The terms of spin 0 of f¹⁰ with contact repulsion: a test of Hund's first rule by pair counting

Ten spin-½ fermions occupy the 14 states of one l = 3 shell, without spin–orbit coupling. With n_λ the number of pairs of orbital angular momentum λ,
H = 100 n₀ + 27 n₂ + 18 n₄ + 23 n₆,
scaled and rounded from a contact repulsion. Bound E, the lowest of the 20 terms of spin 0, and compare it with the term that Hund's rules pick.

Bounds are rounded outwards (lower ones down, upper ones up), and the distance to Hund's term up. Gaps and percentages come from the printed numbers.

Hund's term ⁵I occurs once and contains the determinant with m = 3, …, −3 up and m = 3, 2, 1 down. That has n₀ = 3/7, n₁ = 30/7, n₂ = 15/7, n₃ = 32/3, n₄ = 27/7, n₅ = 379/21 and n₆ = 39/7, so E(⁵I) ≈ 298.29. Likewise m = 3, 2, 1, 0, −1 up and m = 3, 2, 1, 0, −1 down is a ¹N state with n₀ = 3/7, n₁ = 27/7, n₂ = 15/7, n₃ = 9, n₄ = 332/77, n₅ = 120/7 and n₆ = 625/77, so E ≤ 365.1.

Minimizing ⟨H⟩ over mean n_λ ≥ 0, under conditions that every state obeys, bounds E from below. Of the 45 pairs, spin 0 makes Y = n₁ + n₃ + n₅ = S(S + 1)/2 + 3·10·8/8 = 30 triplets. So E ≥ 270.0, at n₁ = 30 and n₄ = 15. The squares of the charge and spin multipoles of rank k ≤ 6 can't be negative: G_k = 10 + 2 Σ R_k n_λ ≥ 0 and G′_k = 30 + 2 (Σ_(λ odd) − 3 Σ_(λ even)) R_k n_λ ≥ 0, with the 6j symbol R_k = 7(−1)^λ{3 3 λ; 3 3 k}. The four holes form pairs too. In a channel of w = 2λ + 1 (singlet) or 3(2λ + 1) (triplet) states, reordering the operators counts h_λ = n_λ + w(1 − 2·10/14) ≥ 0 of them, so n₀ ≥ 3/7, n₁ ≥ 27/7, n₂ ≥ 15/7, n₃ ≥ 9, n₄ ≥ 27/7, n₅ ≥ 99/7 and n₆ ≥ 39/7. With v particles unpaired (the seniority), the quasi-spin Casimir gives n₀ = (10 − v)(6 − v)/28. The levels divide into 1 with v = 0, 3 with v = 2 and 16 with v = 4, so n₀ ≤ 15/7.

Each step imposes the violated condition that raises the bound most. Only the closest runners-up are named.
1. Imposing n₀ ≥ 3/7 gives E ≥ 305.1, at n₀ = 3/7, n₁ = 30 and n₄ = 102/7. In its place, n₆ ≥ 39/7 would give 297.8, n₂ ≥ 15/7 would give 289.2 and G′₄ (which was −4.1) would give 276.1.
2. Imposing n₆ ≥ 39/7 gives E ≥ 333.0, at n₀ = 3/7, n₁ = 30, n₄ = 9 and n₆ = 39/7. In its place, n₂ ≥ 15/7 would give 324.4, G′₄ (which was −5.4) would give 313.3 and n₃ ≥ 9 would give no gain.
3. Imposing n₂ ≥ 15/7 gives E ≥ 352.2, at n₀ = 3/7, n₁ = 30, n₂ = 15/7, n₄ = 48/7 and n₆ = 39/7. In its place, n₃ ≥ 9 would give no gain.
4. Imposing n₃ ≥ 9 gains nothing, but moves the minimum to n₀ = 3/7, n₁ = 21, n₂ = 15/7, n₃ = 9, n₄ = 48/7 and n₆ = 39/7.
5. Imposing n₅ ≥ 99/7 gains nothing, but moves the minimum to n₀ = 3/7, n₁ = 48/7, n₂ = 15/7, n₃ = 9, n₄ = 48/7, n₅ = 99/7 and n₆ = 39/7.
6. G₁ = 10 − (12 n₀ + 11 n₁ + 9 n₂ + 6 n₃ + 2 n₄ − 3 n₅ − 9 n₆)/6 is −2.5 there. Imposing G₁ ≥ 0 gains nothing, but moves the minimum to n₀ = 3/7, n₁ = 27/7, n₂ = 15/7, n₃ = 12, n₄ = 48/7, n₅ = 99/7 and n₆ = 39/7.
Now all 20 hold. The linear program's multipliers give a certificate, in which no term after the first is negative in this sector. Using Σ n_λ = 45,
H = 2466/7 + 82 h₀ + 5 h₆ + 9 h₂ − 18 (Y − 30) ≥ 2466/7.

The best S = 0 vector in 47 determinants, with n_λ ≈ 0.43, 5.01, 2.19, 10.07, 6.62, 14.91, 5.77, gives E ≤ 353.7. Its excess of 1.5 over 352.2 comes from the certificate's terms (multiplier times value in the unrounded state), led by 5·0.195 for h₆ (65%) and 9·0.0422 for h₂ (25%). The other 10% is rounding. The linear program (2 ms) leaves a gap of 2.7% of 55.5, that vector's distance to ⁵I. For O cubic in the fermion operators, O†O + OO† ≥ 0 has no three-body part. These T1 and T2 conditions (80 ms) don't change the figure.
So 53.9 ≤ E − E(⁵I) ≤ 55.5. The terms of spin 0 obey Hund's first rule, as is proved from step 1 on.

Lower and upper bounds on the lowest term of each spin, measured from ⁵I:
S | how many | linear program | + T1, T2 | at most
2 | 5 | 0.0 | 0.0 | 0.0
1 | 22 | 35.9 | 35.9 | 36.7
0 | 20 | 53.9 | 53.9 | 55.5
The ground state has S = 2, and a change of spin costs at least 35.9.